The C5–C6 π bond order in heptafulvene from energy bounds alone

Heptafulvene, C₈H₈, is the planar ring C(CH₂)–CH–CH–CH–CH–CH–CH, numbered 1 to 7 in that order, with C8 on C1. The ring atoms lie on a circle in the yz plane, with z pointing from its centre to C1 and numbers increasing from +z towards +y, and outside bonds are radial (120° angles within substituents). Its bonds, and their symmetric copies, are C1–C2 = 1.47, C2–C3 = 1.36, C3–C4 = 1.45, C4–C5 = 1.36, C1–C8 = 1.37 and C–H = 1.09 Å. Ĥ is the Coulomb Hamiltonian of 8 π electrons (48 more are frozen) in 8 orbitals: π₁² π₂² π₃² π₄² of Hartree–Fock (RHF) in cc-pVDZ, and the 4 virtual π combinations closest to the STO-3G space. Its rounded integrals define a finite-basis problem, not the continuum one. Energies are in mEh, with totals counted from E(RHF) = −307.557 Eh. The Fock levels are π₁ −496 (17% on C1), π₂ −404 (25% on C1), π₃ −386 (26% each on C3 and C6), π₄ −257 (30% on C8), π₅ 162 (22% each on C2 and C7), π₆ 204 (34% on C8), π₇ 416 (27% each on C4 and C5) and π₈ 430 (34% on C1). Percentages are uncertified weights of orbitals on atoms and, below, of vectors in excitations i → a of the RHF determinant (only the largest are listed).

ψ is the lowest of 900 ¹A₁ states (in C₂v), and A is the C5–C6 π bond order, ½(u†v + v†u) summed over spin, for their atomic p_x orbitals u and v, averaged over its C₂v images. Operators are projected on these states. Atomic orbitals are the valence STO-3G functions, projected on the active orbitals and Löwdin-orthogonalized. Enclose ⟨A⟩ in ψ from the concavity of the lowest energy of Ĥ + λA, using a sharp floor under the second level and these trial states, found anew at each λ in fixed orbitals: configuration interaction truncated by excitation rank. Bounds are rounded outwards. Widths are taken from the printed bounds; other table entries, intermediate steps and diagnostics use unrounded values.

As exceptions, the worked example's bounds on ⟨A⟩, its δ, each λ* and ratios quoted in the text come from the printed numbers. The Ritz bound U is rounded up, and Temple's L down.

Shell by shell, RHF gives 2×0.1218 (π₁) + 2×0.0707 (π₂) + 2×0.0854 (π₃) − 2×0.1057 (π₄) ≈ 0.34. A's spectrum lies between A₋ = −1 and A₊ = 1. With ψ as a trial state, the lowest ¹A₁ level of Ĥ + λ(A − 0.34) obeys E₀(λ) ≤ E₀(0) + λ(⟨A⟩ − 0.34). So ⟨A⟩ is enclosed by a Ritz bound U ≥ E₀(0) and Temple's L = E − σ²/(β − E) ≤ E₀(±λ), where E and σ are a trial state's mean energy and spread. β is the second level (at λ = 0, 22% π₄ → π₆) rounded down, and is proved by an untimed Cholesky factorization after lifting the lowest state. λ is in mEh.

CISDT (289 functions) has U = −93.4. At λ = 500, L = −179.95 − 119.56²/(138 + 179.95) ≈ −225.0, so ⟨A⟩ ≥ 0.34 + (−225.0 + 93.4)/500 ≈ 0.07. At λ = −200, L = −104.01 − 103.88²/(112 + 104.01) ≈ −154.0, so ⟨A⟩ ≤ 0.34 + (−93.4 + 154.0)/200 ≈ 0.65.
λ | E | σ | β | L | ⟨A⟩
−1000 | −395.6 | 169 | −211 | −550.2 | ≤ 0.80
−500 | −174.1 | 117 | 7 | −249.4 | ≤ 0.66
−200 | −104.0 | 104 | 112 | −154.0 | ≤ 0.65
−100 | −95.1 | 104 | 143 | −140.9 | ≤ 0.82
−50 | −93.4 | 105 | 158 | −137.4 | ≤ 1.22
0 | −93.4 | 106 | 171 | −136.0 | –
100 | −98.6 | 108 | 194 | −138.7 | ≥ −0.12
200 | −110.3 | 111 | 207 | −148.9 | ≥ 0.06
500 | −180.0 | 120 | 138 | −225.0 | ≥ 0.07
1000 | −400.2 | 156 | −148 | −496.4 | ≥ −0.07

Summed over excited states, the uncertified curvature −E₀″(0) is χ = 2×0.246²/274 (22% π₄ → π₆) + 2×0.0675²/323 (19% π₄² → π₆²) + 2×0.137²/408 (26% π₃ → π₅) + 2×0.0792²/616 (17% π₂ → π₈) + … ≈ 0.000703. If the uncertainty δ = U − L(0) = 42.6 and χ stayed constant, ±λ would give a width of 2δ/λ + χλ, which is least, 0.49, at λ* = √(85.2/0.000703) ≈ 350. Of the actual 0.58, rounding aside, about 49% comes from the errors of L, 41% from curvature and the rest from the error of U. Upper bounds E cannot replace L: doing so at λ = ±5 would claim [0.3200, 0.3234], and miss the true 0.3189.

For each trial space, trying round λ in a range set by λ*, the excitation gap and A's spread, and with the width in units of 0.0257, the distance from RHF's 0.3446 to the uncertified true 0.3189:
trial | dimension | ms each | δ | λ* | best λ tried | lower | upper | width
RHF | 1 | <0.1 | 430 | 1100 | 500, −200 | A₋ | A₊ | 78
CISD | 81 | 0.6 | 45 | 360 | 500, −200 | 0.03 | 0.69 | 26
CISDT | 289 | 5 | 43 | 350 | 500, −200 | 0.07 | 0.65 | 23
CISDTQ | 611 | 36 | 2.5 | 84 | ±100 | 0.25 | 0.39 | 5.4
CISDTQ5 | 819 | 100 | 2.1 | 77 | ±100 | 0.26 | 0.38 | 4.7
CISDTQ56 | 891 | 110 | 0.036 | 10 | ±10 | 0.311 | 0.326 | 0.58

From CISDT to CISDTQ56, δ shrinks 1200-fold and the width 39-fold. The RHF value, 0.3446, is first excluded by CISDTQ56, and that proves that correlation in this space lowers ⟨A⟩ by 0.018 to 0.034. Of the uncertified shift, −0.0257, changes of occupation (chiefly π₂ −0.066, π₃ −0.071, π₄ −0.114, π₅ +0.107 and π₆ +0.101) supply −0.0081. The other −0.0176 is off-diagonal, A_pq times the density matrix, with its largest terms from π₃–π₅ (2×0.138×(−0.0282) ≈ −0.0078), π₄–π₆ (2×0.0951×(−0.0336) ≈ −0.0064) and π₂–π₆ (2×0.0882×(−0.0148) ≈ −0.0026).